Quantum Max Cut on a graph with 9 vertices and 14 edges, with weights

On 9 qubits, hᵢⱼ = (1 − SWAPᵢⱼ)/2 projects on a singlet. Bound the top eigenvalue λ of Σ w hᵢⱼ over the 14 edges:
w = 2 on 1–2, 2–3, 2–7, 2–8, 3–4, 3–7, 3–8, 6–7, 7–8, 8–9
w = 1 on 1–5, 4–5, 5–6, 5–9

Bounds are rounded outwards (lower ones down, upper ones up). Percentages come from the printed bounds, and the share of λ that the matching achieves is rounded down.

Any state's score bounds λ from below. A maximum cut, {1,3,5,7,9} | {2,4,6,8}, misses 1–5, 2–8, 3–7, 5–9, and scores 18/2 as a product state. Singlets on the matching 1–2, 3–4, 6–7, 8–9 leave 1/4 on the other edges, and score 8 + 16/4 = 12.

From above, a star of d edges has Σh ≤ (d+1)/2, so the positive parts of 2⟨h⟩ − 1 form a fractional matching. Its dual, yᵢ + yⱼ ≥ w with y = 1 on {1,2,3,4,6,7,8,9} (0 elsewhere), gives λ ≤ (24 + 8)/2 = 16.

Squares of Hermitian operators are nonnegative, and expand by h² = h and {hᵢⱼ, hᵢₖ} = (hᵢⱼ + hᵢₖ − hⱼₖ)/2. Images are under the 24 symmetries generated by (6 9)(7 8), (1 4)(2 3) and (3 7)(4 6).
  (4 − 3h₁₂ − 2h₁₅)² = 16 − 12h₁₂ − 9h₁₅ − 3h₂₅, weight 5, 4 images
  (5 − 3h₁₂ − 2(h₂₃ + h₂₇ + h₂₈))² = 25 − 12h₁₂ − 9(h₂₃ + h₂₇ + h₂₈) − 3(h₁₃ + h₁₇ + h₁₈) − 2(h₃₇ + h₃₈ + h₇₈), weight 6, 4 images
  (5 − 2(h₁₅ + h₄₅ + h₅₆ + h₅₉))² = 25 − 10(h₁₅ + h₄₅ + h₅₆ + h₅₉) − 2(h₁₄ + h₁₆ + h₁₉ + h₄₆ + h₄₉ + h₆₉), weight 2
The weighted sum is ≥ 0, with constant 4×5×16 + 4×6×25 + 2×25 = 970. Dropping non-edges, each coefficient of −h should reach 66w:
  1–2, 3–4, 6–7, 8–9: 5×12 + 6×12 = 132
  1–5, 4–5, 5–6, 5–9: 5×9 + 2×10 = 65, short by 1 each
  2–3, 2–7, 2–8, 3–7, 3–8, 7–8: 2×6×9 + 2×6×2 = 132
Since h ≤ 1, λ ≤ (970 + 4)/66 < 14.7576.

Diagonalization certifies 12.95948 ≤ λ ≤ 12.95949. Measured from the lower end, the stars are 23% off and these squares 14%. At level k of a hierarchy, a semidefinite program finds the best sum of squares of degree-k polynomials in Paulis or swaps:
  Pauli level 1 (6 moments): λ ≤ 15.8521, 22% off
  swap level 1 (34 moments): λ ≤ 13.4767, 4.0% off
  Pauli level 2 (34 moments): λ ≤ 13.0516, 0.71% off
  swap level 1 plus products of two edges (79 moments): λ ≤ 12.95949, <0.001% off

Uncertified ⟨h⟩ at swap level 1 (in brackets, the top eigenstate), for one edge of each symmetry class: 0.81 (0.92) on 1–2, 0.51 (0.32) on 1–5, 0.41 (0.36) on 2–3. The relaxation puts 12.374 on the 36 pairs within {1…9}, where a total spin ≥ 1/2 allows (9 − 1)(9 + 3)/8 = 12. That constraint alone gives 13.3150, closing 31% of the gap.

Total spin 9/2 scores 0. For each lower total spin S, the top eigenvalue, and its bound from swap level 1 with ⟨hS²⟩ = S(S+1)⟨h⟩ imposed:
  S = 7/2, irrep [8,1], dimension 9 − 1 = 8: x/2 ≈ 5.266, where x² − 13x + 26 = 0; bound 5.418
  S = 5/2, irrep [7,2], dimension 36 − 9 = 27: x/2 ≈ 8.947, where x³ − 35x² + 366x − 1072 = 0; bound 9.276
  S = 3/2, irrep [6,3], dimension 84 − 36 = 48: x/2 ≈ 11.149, where x⁴ − 56x³ + 1101x² − 8838x + 23292 = 0; bound 11.835
  S = 1/2, irrep [5,4], dimension 126 − 84 = 42: 12.959; bound 13.315
Only S = 1/2 has a bound reaching λ.

By the printed squares alone, the matching achieves 12/14.7576 ≥ 81.3% of λ.